Delsarte–Yudin bounds for 50 pure states on ℂP² with the double-Gaussian potential exp(−4r²) − 0.25 exp(−r²)

N = 50 pure states of a system with 3 levels act as classical particles. Unit vectors x and y have the distance r = √(1 − |⟨x,y⟩|²). The energy E sums exp(−4r²) − 0.25 exp(−r²) over all 1225 pairs, and E₀ is its minimum. Particles may coincide.

Bounds are rounded outwards (lower ones down, upper ones up). Gaps and the slack on the trial come from the printed bounds.

Write exp(−4r²) − 0.25 exp(−r²) as f(t), with t = |⟨x,y⟩|². The zonal polynomials of ℂP² are P₁ = (3t − 1)/2, P₂ = (10t² − 8t + 1)/3, P₃ = (35t³ − 45t² + 15t − 1)/4, P₄ = (126t⁴ − 224t³ + 126t² − 24t + 1)/5, P₅ = (462t⁵ − 1050t⁴ + 840t³ − 280t² + 35t − 1)/6, … By the addition theorem, each structure factor S_k = 1 + (1/25) Σ_pairs P_k(t) is a sum of squares. For h = Σ c_k P_k,
E = 1250 c₀ − 25 h(1) + Σ_pairs (f − h) + 25 Σ_(k≥1) c_k S_k,
so E₀ ≥ 1250 c₀ − 25 h(1) if h ≤ f and c₁, c₂, … ≥ 0. Numerically f = −0.0186 + 0.244 P₁ + 0.292 P₂ + 0.159 P₃ + 0.0562 P₄ + 0.0148 P₅ + 0.00311 P₆ + 0.000543 P₇ + (8.10×10⁻⁵) P₈ + … No coefficient with 1 ≤ k ≤ 20 is below −10⁻⁵.

Linear programs find h, and interval arithmetic proves h ≤ f. The dual optimum (uncertified) gives a particle w partners at each contact point t, and its first negative S_k shows the least degree worth trying next.
degree | t (w) with w ≥ 0.01 | f(t) | lower bound | next S_k ≤ −0.002 (k ≤ 20) | seconds
1 | 0.32 (49) | −0.061 | −74.6 | S₂ = −7.7 | 0.03
2 | 0 (15.5), 0.468 (33.5) | −0.074, −0.028 | −51.9 | S₃ = −5.0 | 0.02
3 | 0.135 (28.5), 0.577 (20.5) | −0.074, 0.02 | −42.27 | S₄ = −1.4 | 0.02
4 | 0 (5.8), 0.206 (26.3), 0.606 (16.9) | −0.074, −0.071, 0.038 | −41.256 | S₇ = −1.4 | 0.03
7 | 0.031 (8.9), 0.227 (23.7), 0.61 (16.4) | −0.074, −0.07, 0.041 | −41.215 | S₈ = −0.29 | 0.03
9 | 0 (2.9), 0.069 (7.9), 0.237 (21.9), 0.611 (16.3) | −0.074, −0.074, −0.069, 0.042 | −41.208 | – | 0.04

The best of 300 descents has, numerically, 50 inequivalent sites, with t from 0.001 to 0.707. Its S_k start 8.7×10⁻⁶, 0.00012, 0.00081, 0.014, 2.0, 1.7, 0.57, 0.63. Its verified energy gives −41.208 ≤ E₀ ≤ −41.065. Random positions average −22.75, so the correlation energy (the amount that the upper bound saves) is 18.32. Relative to the correlation energy, the gap is 183% at degree 1, 59% at 2, 6.6% at 3, 1.0% at 4, 0.82% at 7 and 0.78% at 9.

A short certificate is exactly
h = −0.019973 + 0.23505 P₁ + 0.27204 P₂ + 0.13107 P₃ + 0.03035 P₄ + 0.00144 P₇,
with h ≤ f proved on 14 subintervals. It has h(1) = 0.649977 against f(1) = 0.75, so E₀ ≥ −41.216. Its slack on the trial is 0.151. From unrounded values, the S_k supply 23.3% of that, including S₄ (7.2%) and S₇ (13.7%). The table shares out the rest, assigning the trial's pairs to the nearest local minimum of f − h.
t | P₁, P₂, P₃, P₄, P₇ | f | h | pairs | share of slack
0.032 | −0.452, 0.251, −0.141, 0.071, 0.028 | −0.074144 | −0.074145 | 286 | 4.7%
0.227 | −0.16, −0.1, 0.124, −0.048, −0.029 | −0.069995 | −0.069997 | 515 | 18.9%
0.61 | 0.415, −0.053, −0.163, −0.031, −0.033 | 0.040872 | 0.040872 | 424 | 53.1%

The same h gives E₀ ≥ −0.0099865N² − 0.3249885N for every N.
N | lower | upper
48 | −38.609 | −38.477
49 | −39.903 | −39.762
50 | −41.216 | −41.065
51 | −42.550 | −42.390
52 | −43.903 | −43.734